First stop band for sound in a laminate of four layers

Longitudinal waves cross an infinite laminate of period 1, obeying −(p u′)′ = λ w u with λ = (2πν)². Its layers have thicknesses d = 0.3, 0.2, 0.3 and 0.2, moduli p = 4, 4, 4 and 2, and densities w = 1.5, 2, 1.5 and 8. Bound the frequencies ν₁ and ν₂ at the edges of the first gap.

Bounds are rounded outwards (lower ones down, upper ones up). Percentages come from the printed numbers, and those after “at least” are rounded down.

The edges are the two lowest antiperiodic eigenvalues λⱼ = 1/xⱼ, and by Hadamard's theorem the period's transfer matrix has (2 + tr T)/4 = Π(1 − λxⱼ). A layer with r = d/p, m = wd and φ² = λrm multiplies (u, pu′) by [[cos φ, r sin φ/φ], [−λm sin φ/φ, cos φ]]. The running product T is a power series with exact rational coefficients, shown here cut short and rounded:

through layer | r | m | T₁₁ | T₁₂ | T₂₁ | T₂₂
1 | 0.075 | 0.45 | 1 − 0.016875λ + 4.7461×10⁻⁵λ² | 0.075 − 0.00042188λ | −0.45λ + 0.0025313λ² | 1 − 0.016875λ + 4.7461×10⁻⁵λ²
2 | 0.05 | 0.4 | 1 − 0.049375λ + 0.00043444λ² | 0.125 − 0.0021823λ | −0.85λ + 0.015115λ² | 1 − 0.056875λ + 0.00050163λ²
3 | 0.075 | 0.45 | 1 − 0.13λ + 0.0028073λ² | 0.2 − 0.0089792λ | −1.3λ + 0.054208λ² | 1 − 0.13λ + 0.0028073λ²
4 | 0.1 | 1.6 | 1 − 0.34λ + 0.023161λ² | 0.3 − 0.040646λ | −2.9λ + 0.408875λ² | 1 − 0.53λ + 0.037174λ²

The full, unrounded product has
(2 + tr T)/4 ≈ 1 − 0.2175 λ + 0.01508385 λ² − 0.0004166518 λ³ + 6.153415×10⁻⁶ λ⁴ − 5.650225×10⁻⁸ λ⁵ + …

The xⱼ are the Green's operator's eigenvalues, all positive, and Newton's identities give its traces sₙ = Σ xⱼⁿ:
s₁ = Σr Σm/4 = 0.3×2.9/4 = 0.2175
s₂ ≈ 0.2175 s₁ − 0.01508385 × 2 ≈ 0.01713855
s₃ ≈ 0.2175 s₂ − 0.01508385 s₁ + 0.0004166518 × 3 ≈ 0.001696853
s₄ ≈ 0.2175 s₃ − 0.01508385 s₂ + 0.0004166518 s₁ − 6.153415×10⁻⁶ × 4 ≈ 0.0001765583
s₅ ≈ 0.2175 s₄ − 0.01508385 s₃ + 0.0004166518 s₂ − 6.153415×10⁻⁶ s₁ + 5.650225×10⁻⁸ × 5 ≈ 1.889131×10⁻⁵

Since x₁ ≤ s₁, ν₁ ≥ 0.341 (Lyapunov, Krein). The ratio sₙ/sₙ₋₁ bounds x₁ from below, being a weighted mean of the xⱼ. Likewise the roots of (s₃ − xs₂)(s₅ − xs₄) = (s₄ − xs₃)² are Ritz values, and bound x₁ and x₂ from below. From these s₂ to s₅, x² − 0.164864x + 0.00602103 ≈ 0, so x₁ ≥ 0.11025 and x₂ ≥ 0.0546. Each leaves less of s₅ for the other: x₁⁵ + x₂⁵ ≤ s₅, with x₂ ≤ x₁, gives x₁ ≤ 0.11298 and x₂ ≤ 0.0764. The exact traces confirm all four. Without rounding, in terms of ν = 1/(2π√x), and ending at other traces, against a true gap of about 0.1429 (uncertified, from the roots of 2 + tr T):

last trace | ν₁ | ν₂ | share of the gap proved
1 | ≥ 0.341 | ≥ 0.482 | none
2 | [0.439, 0.567] | ≥ 0.523 | none
3 | [0.460, 0.506] | ≥ 0.530 | 16.8%
4 | [0.468, 0.491] | [0.543, 1.171] | 36.4%
5 | [0.4735, 0.4794] | [0.575, 0.682] | 66.9%
6 | [0.47533, 0.47599] | [0.607, 0.627] | 91.7%
7 | [0.475559, 0.475618] | [0.6166, 0.6197] | 98.7%
8 | [0.4755801, 0.4755852] | [0.61820, 0.61865] | 99.8%
9 | [0.4755819, 0.4755824] | [0.618433, 0.618500] | 99.97%

Nine traces take 27 ms and forbid 0.4755824 < ν < 0.618433, a band 26% as wide as its central frequency. By their upper bounds, the two edges supply at least 51% and 30% of s₁, and 82% and 17% of s₃. The travel time is Σ√(rm) ≈ 0.184 + 0.141 + 0.184 + 0.400, so Bragg's condition gives ν ≈ 0.550, inside the gap.